Error bounds on the C–Cl midpoint density in chlorocarbene

Chlorocarbene, HCCl, lies in the yz plane, with z pointing from C to Cl and H on the +y side. It has C–H = 1.12 Å, C–Cl = 1.71 Å and ∠HCCl = 102°. Ĥ is the Coulomb Hamiltonian of 12 electrons (12 more are frozen) in 9 orbitals: 6a′² 7a′² 8a′² 9a′² 2a″² 10a′² of Hartree–Fock (RHF) in cc-pVDZ, and the 3 virtual combinations closest to the STO-3G space. Its rounded integrals define a finite-basis problem, not the continuum one. Energies are in mEh, with totals counted from E(RHF) = −497.827 Eh. The Fock levels are 6a′ −1174 (76% on Cl), 7a′ −846 (46% on C), 8a′ −602 (48% on Cl), 9a′ −515 (70% on Cl), 2a″ −508 (91% on Cl), 10a′ −386 (60% on C), 3a″ 135 (91% on C), 11a′ 370 (61% on C) and 12a′ 564 (53% on H). Percentages are uncertified weights of orbitals on atoms and, below, of vectors in excitations i → a of the RHF determinant (only the largest are listed).

ψ is the lowest of 1316 ¹A′ states (in Cs), and A is the C–Cl midpoint density, the density of all electrons halfway between those nuclei (in a₀⁻³). Operators are projected on these states. Atomic orbitals are the valence STO-3G functions, projected on the active orbitals and Löwdin-orthogonalized. Enclose ⟨A⟩ in ψ from the means E, a and standard deviations σ, Δ of Ĥ, A in trial states φ: configuration interaction truncated by excitation rank. A sharp floor under the second level may be used. Bounds are rounded outwards. Widths are taken from the printed bounds; other table entries, intermediate steps and diagnostics use unrounded values.

As an exception, ratios quoted in the text come from the printed numbers. Bounds on sin θ are rounded up, and the worst-case cos θ down.

The one-electron matrix of A has the rounded eigenvalues 0 (×8), 0.1142, and the frozen electrons add 0.0003. Filling the unrounded ones from either end with 6 pairs gives A₋ = 0 ≤ A ≤ A₊ = 0.229. Shell by shell, RHF gives 0.00027 (frozen electrons) + 2×0.05121 (6a′) + 2×0.00691 (7a′) + 2×0.03492 (8a′) + 2×0.01804 (9a′) + 2×0.00308 (10a′) ≈ 0.2286. The determinant's Δ² = 2×0.00210² (6a′ → 12a′) + 2×0.00173² (8a′ → 12a′) + 2×0.00125² (9a′ → 12a′) + 2×0.000771² (7a′ → 12a′) + 2×0.000515² (10a′ → 12a′) + … ≈ 0.00447², and its σ² = 302² is 6.7% 7a′ 8a′ → 12a′², 6.7% 8a′ 2a″ → 3a″ 11a′ and 6.3% 7a′² → 12a′². The second ¹A′ level (63% 10a′² → 3a″²), rounded down, is β = 222. A verified Cholesky factorization of Ĥ − β plus a rank-one term proves that only ψ lies below it (this step needs the whole matrix, and is not timed below).

Write ψ = φ cos θ + χ sin θ, with χ ⊥ φ. Any admixture of levels above β adds to the spread of φ's energy, so (Temple, Eckart) tan θ ≤ σ/(β − E), which for CISD is 93.40/(222 + 62.6): at worst, sin θ = 0.3119 and cos θ = 0.9501. If B ⪰ 0 has mean b in φ, Cauchy–Schwarz gives ⟨B⟩ ≥ ⟨ψ|B|φ⟩²/b ≥ (b cos θ − Δ sin θ)²/b for a positive bracket (Weinhold). Here a = 0.2262 and Δ = 0.02050. For B = A the bracket is 0.2262×0.9501 − 0.02050×0.3119 = 0.2085, so ⟨A⟩ ≥ 0.2085²/0.2262 ≈ 0.192. For B = 0.229 − A the bracket is 0.0028×0.9501 − 0.02050×0.3119 = −0.0037, which adds nothing to A₊.

The same steps for each trial state, with the milliseconds taken to find it, give:
φ | dimension | ms | E | σ | a | Δ | sin θ ≤ | lower | upper
RHF | 1 | <0.1 | 0.0 | 302 | 0.2286 | 0.00447 | 0.806 | 0.075 | A₊
CISD | 106 | 1 | −62.6 | 93.4 | 0.2262 | 0.0205 | 0.312 | 0.192 | A₊
CISDT | 396 | 11 | −64.4 | 69.3 | 0.2260 | 0.0212 | 0.236 | 0.203 | A₊
CISDTQ | 891 | 98 | −66.2 | 15.6 | 0.2258 | 0.0219 | 0.0540 | 0.2228 | 0.2278
CISDTQ5 | 1216 | 220 | −66.3 | 6.34 | 0.2258 | 0.0219 | 0.0220 | 0.2247 | 0.2268

The RHF value, 0.22857, is first excluded by CISDTQ, and CISDTQ5 proves that correlation in this space lowers ⟨A⟩ by 0.0017 to 0.0039 a₀⁻³. The width at CISDTQ5 is 77% of 0.00274, the distance from RHF's 0.22857 to the uncertified true 0.22583.

Diagonalization (uncertified) gives E₀ = −66.29 and ⟨A⟩ = 0.22583, and locates the slack. For some of the trial states, the table compares the bound on sin θ that an exact E₀ would allow with the true value, and then shows what the error χ is made of and how much it changes ⟨A⟩:
φ | E − E₀ | Eckart's √((E − E₀)/(β − E₀)) | true sin θ | χ | unsigned cosine of χ and (A − a)φ | linear term, sin 2θ ⟨χ, Aφ⟩ | ⟨A⟩ − a
CISD | 3.7 | 0.12 | 0.047 | 45% triples | 0.12 | −0.00023 | −0.00041
CISDT | 1.9 | 0.082 | 0.031 | 84% quadruples | 0.073 | −9.5×10⁻⁵ | −0.00018
CISDTQ | 0.064 | 0.015 | 0.0043 | 79% 5-fold excitations | 0.047 | −8.9×10⁻⁶ | −1.1×10⁻⁵
CISDTQ5 | 0.011 | 0.0062 | 0.0017 | 98% 6-fold excitations | 0.020 | −1.5×10⁻⁶ | −2.0×10⁻⁶

At CISDT, the bound on sin θ is 7.6 times the truth: it allows for an error only 288 above E₀, while the root-mean-square excitation is 2260. For CISDT, (A − a)φ is 91% doubles and χ mainly quadruples, and taking the two as parallel overstates the linear term 14-fold.

With CISDTQ5's sin θ ≤ 0.0220, other observables are bounded too:
observable | range | RHF | a | Δ | lower | upper
double occupancy of H, n↑n↓ in its atomic 1s orbital | [0, 1] | 0.222 | 0.181 | 0.385 | 0.164 | 0.199
electron repulsion, Σ1/r_ij over pairs of the 12 active electrons (in Eh) | [22.93, 31.72] | 24.884 | 24.782 | 0.822 | 24.744 | 24.821

Varying ∠HCCl, with new orbitals, CISDTQ5 gives:
∠HCCl | β − E | σ | sin θ ≤ | range | a | Δ | lower | upper
90° | 298 | 6.48 | 0.0218 | [0, 0.231] | 0.2261 | 0.0261 | 0.2248 | 0.2272
102° | 288 | 6.34 | 0.0220 | [0, 0.229] | 0.2258 | 0.0219 | 0.2247 | 0.2268
120° | 247 | 6.32 | 0.0256 | [0, 0.228] | 0.2235 | 0.0235 | 0.2221 | 0.2247
140° | 189 | 6.49 | 0.0345 | [0, 0.227] | 0.2193 | 0.0313 | 0.2169 | 0.2214
160° | 128 | 6.59 | 0.0514 | [0, 0.229] | 0.2153 | 0.0386 | 0.2107 | 0.2190